An exciton in a square quantum well

An electron and a hole with m_h/m_e = 1 lie between hard walls at z = 0 and 1.5. With p their relative momentum in the plane and r their distance, H = ½p² − 0.25∂²/∂z_e² − 0.25∂²/∂z_h² − 1/r, in effective atomic units. In the continuum, enclose E, the lowest level with L_z = −1 that is even about the midplane, measured from (2/9)π².

Bounds are rounded outwards (lower ones down, upper ones up), with the costs Δ rounded down, and θ and the lowest K up. Percentages come from the printed bounds, and the one after “at most” is rounded up.

With ρ the distance in the plane, 1/r ≤ 1/ρ gives the two-dimensional level n = 3/2, E ≥ −2/9.

Subband n is sin(nπz/1.5). The next six pairs of electron and hole subbands of even parity, (2, 2), (1, 3), (3, 1), (3, 3), (2, 4) and (4, 2), cost 3, 4, 4, 8, 9 and 9 times (2/9)π² more than the lowest, or at least Δ = 6.57, 8.77, 8.77, 17.5, 19.7 and 19.7. Hydrogen's level n = 2 gives ⟨1/r⟩ ≤ √(2⟨K⟩)/2 for the whole kinetic energy K. The ratio of that bound to K's excess over the threshold falls as K grows. So in the higher subbands it is greatest at their lowest K, about 8.78, where it's √17.56/13.14 ≤ θ = 0.32. So 0.68Δ is left after the attraction. Let V(ρ) be the elements of 1/r from the lowest subband, with V₁ the diagonal one. Keeping that subband alone, the planar well of depth V₁ bounds E from above. Completing a square with each higher subband's remaining cost gives the deeper well W = V₁ + ΣV²/(0.68Δ), which bounds it from below. The table shows three of the V. Its W sums five, unrounded, and charges the rest of the variance to the sixth Δ.
ρ | 1/ρ | V₁ | V to (2, 2) | V to (1, 3) | V to (3, 1) | variance of 1/r | W | 0.96/ρ + 0.012
0.06 | 16.7 | 5.35 | 2.1 | −1.1 | −1.1 | 18 | 7.63 | 16.0
0.1 | 10.0 | 4.36 | 1.5 | −0.80 | −0.80 | 7.1 | 5.36 | 9.61
0.2 | 5.00 | 3.09 | 0.81 | −0.44 | −0.44 | 1.5 | 3.34 | 4.81
0.3 | 3.33 | 2.42 | 0.49 | −0.27 | −0.27 | 0.47 | 2.50 | 3.21
0.5 | 2.00 | 1.68 | 0.22 | −0.12 | −0.12 | 0.084 | 1.70 | 1.93
0.9 | 1.11 | 1.03 | 0.064 | −0.037 | −0.037 | 0.0070 | 1.04 | 1.08
2 | 0.500 | 0.491 | 0.0081 | −0.0047 | −0.0047 | 1.1e-4 | 0.491 | 0.492
3 | 0.333 | 0.331 | 0.0026 | −0.0015 | −0.0015 | 1.1e-5 | 0.331 | 0.332
5 | 0.200 | 0.199 | 5.7e-4 | −3.3e-4 | −3.3e-4 | 5.6e-7 | 0.199 | 0.204
8 | 0.125 | 0.125 | 1.4e-4 | −8.3e-5 | −8.3e-5 | 3.5e-8 | 0.125 | 0.132
The last column is proved to exceed W, so E ≥ −0.012 − 0.96²/(2·1.5²) ≥ −0.217. The mean squared separation along z is 2.25·(1/6 − 1/π²) ≈ 0.147, so far out V₁ ≈ 1/ρ − 0.0735/ρ³.

Fine staircases put V₁'s level between −0.208952 and −0.208894, so E ≤ −0.208894. All the V² add up to the variance of 1/r in the lowest subband, so W's sum can stop after a few terms, with the remainder charged to the next Δ:
terms | next Δ | lower | gap/binding | seconds
0 | 6.57 | −0.209368 | 0.23% | 0.9
1 | 8.77 | −0.209317 | 0.20% | 0.8
2 | 8.77 | −0.209317 | 0.20% | 0.7
3 | 17.5 | −0.209290 | 0.19% | 0.7
5 | 19.7 | −0.209288 | 0.19% | 0.7
So one subband misses at most 0.19% of the binding energy, which is taken at the upper bound. The staircases' own error is 15% of the last gap.

The one-subband state has ⟨ρ⟩ ≈ 3.20 and ⟨V₁⟩ ≈ 0.400, and ⟨V²⟩/Δ is 9.2e-4/6.57 ≈ 1.4e-4 for (2, 2), 2.9e-4/8.77 ≈ 3.3e-5 for (1, 3), 2.9e-4/8.77 ≈ 3.3e-5 for (3, 1), 1.4e-4/17.5 ≈ 8.0e-6 for (3, 3) and 3.0e-5/19.7 ≈ 1.5e-6 for (2, 4) (uncertified).

Scaling the width, with each E measured from its own subband:
width | θ | lower | upper | gap/binding
0.45 | 0.096 | −0.2202832 | −0.2202147 | 0.031%
0.9 | 0.2 | −0.216042 | −0.215923 | 0.055%
1.2 | 0.26 | −0.212720 | −0.212503 | 0.10%
1.5 | 0.32 | −0.209288 | −0.208894 | 0.19%
1.8 | 0.39 | −0.205918 | −0.205218 | 0.34%